A donor with three different masses

The masses along x, y and z are 1, 1.25 and 10. In effective atomic units H = ½p_x² + 0.4p_y² + 0.05p_z² − 1/r. Enclose E, the second level with odd parity under x → −x, odd parity under y → −y and even parity under z → −z, in the 3D continuum.

Bounds are rounded outwards (lower ones down, upper ones up). Gaps and percentages come from the printed numbers.

Lowering every inverse mass to 0.1 leaves a Coulomb level with n = 4, so E ≥ −1/(2·0.1·4²) ≥ −0.31250.

To prove E ≥ ε, show that H − ε has at most one negative eigenvalue. For a share t of the kinetic energy, write H − ε = [t(p² + λ²)/2 − 1/r] + W. The bracket is diagonal in the Sturmians, which are Coulomb functions with the common exponent λ and ⟨1/r⟩ = 1. Its entries are tλn − 1, with n = radial nodes + ℓ + 1, so only the first few are negative. W is a sum of squares ‖Xψ‖². Projecting each Xψ on a few Sturmians can only lower it, and leaves a finite matrix (Bazley–Fox).

Take t = 0.1, λ = 1.7 and ε = −0.14451, so that W = 0.45p_x² + 0.35p_y² + 0.00001. Drop the last term, which is positive. Let c₁ to c₅ be ψ's coefficients on (nℓ, abs(m)) = (3d, 2), (4d, 2), (5d, 2), (5g, 4), (5g, 2). The bracket is nonnegative on all others, and on these it gives
  −0.49c₁² − 0.32c₂² − 0.15c₃² − 0.15c₄² − 0.15c₅².
Projected on n ≤ 4, the term in p_x² adds
  0.9180(c₁ + (√6/12)c₂ − (√21/42)c₃ − (5/8)c₄ + (5√7/56)c₅)²
  + 0.5738(c₂ + (√14/7)c₃ + (√6/12)c₄ − (√42/84)c₅)²
  + 0.3825(c₃)²
  + 0.3825(c₄)²
  + 0.3825(c₅)².
The term in p_y² adds
  0.7140(c₁ + (√6/12)c₂ − (√21/42)c₃ + (5/8)c₄ + (5√7/56)c₅)²
  + 0.4463(c₂ + (√14/7)c₃ − (√6/12)c₄ − (√42/84)c₅)²
  + 0.2975(c₃)²
  + 0.2975(c₄)²
  + 0.2975(c₅)².
The sum has the diagonal 1.14, 0.768, 0.841, 1.21, 0.627. Eliminating c₅ down to c₁ gives the pivots 0.627, 1.21, 0.829, 0.456, 0.509. With no negative pivots, E ≥ −0.14451.

Now every square is projected on n ≤ N + 1 and ℓ ≤ max ℓ + 1. The upper bound is Rayleigh–Ritz's on n ≤ N, with its own λ, and both are checked in interval arithmetic.
N | max ℓ | functions | λ | t | lower | upper | gap/binding | seconds, given λ
4 | 3 | 2 | 1.5 | 0.096 | −0.109 | −0.039 | 1.4 | 0.05
5 | 4 | 5 | 1.3 | 0.097 | −0.082 | −0.0419 | 0.80 | 0.07
7 | 6 | 14 | 1.3 | 0.077 | −0.066 | −0.0469 | 0.38 | 0.05
9 | 8 | 30 | 1 | 0.099 | −0.0531 | −0.0489 | 0.084 | 0.06
12 | 11 | 70 | 0.8 | 0.099 | −0.05037 | −0.04973 | 0.013 | 0.07
16 | 12 | 154 | 1 | 0.099 | −0.050125 | −0.049980 | 0.0029 | 0.1
22 | 14 | 336 | 1 | 0.099 | −0.050073 | −0.050039 | 6.8e-4 | 0.3
30 | 17 | 672 | 1 | 0.099 | −0.0500619 | −0.0500543 | 1.5e-4 | 1
The binding energy obeys 0.0500543 ≤ −E ≤ 0.0500619, and relative gaps use its lower end. The earlier lower bounds fall short of the best upper one by 524% (heaviest mass) and 189% (the worked projection).

At N = 16 and ε = −0.050125, W = 0.4505p_x² + 0.3505p_y² + 0.0005p_z² + 0.000625. Without the term in p_x², the bound is −0.116; without p_y², the bound is −0.102; without p_z², the bound is −0.05023.

Keeping only the lowest angular momenta, at N = 16 and the same λ, with t searched afresh:
max ℓ | its weight in ψ at N = 30 (uncertified) | lower | upper
2 | 0.5349 | none found | −0.0397
4 | 0.2492 | none found | −0.0442
6 | 0.1474 | −0.0562 | −0.0474
8 | 0.0508 | −0.0514 | −0.04911
10 | 0.0137 | −0.05035 | −0.04977

The best Ritz function's moments (uncertified) are ⟨1/r⟩ ≈ 0.100, ⟨x²⟩ ≈ 70.8, ⟨y²⟩ ≈ 62.4, ⟨z²⟩ ≈ 25.8, ⟨p_x²⟩ ≈ 0.0421, ⟨p_y²⟩ ≈ 0.0483 and ⟨p_z²⟩ ≈ 0.193.

Other levels, bounded the same way:
sector | level | lower | upper | level − E ≥ | ≤
even in x, even in y, even in z | 1 | −1.00663 | −1.00641 | −0.95658 | −0.95634
even in x, even in y, odd in z | 1 | −0.421958 | −0.421917 | −0.371904 | −0.371855
even in x, odd in y, even in z | 1 | −0.201792 | −0.201772 | −0.151738 | −0.151710
odd in x, odd in y, even in z | 1 | −0.076967 | −0.076960 | −0.026913 | −0.026898

Varying the mass along z:
mass along z | binding at least | at most
3 | 0.040187 | 0.040188
7 | 0.046695 | 0.046700
10 | 0.050054 | 0.050062
14 | 0.05326 | 0.05342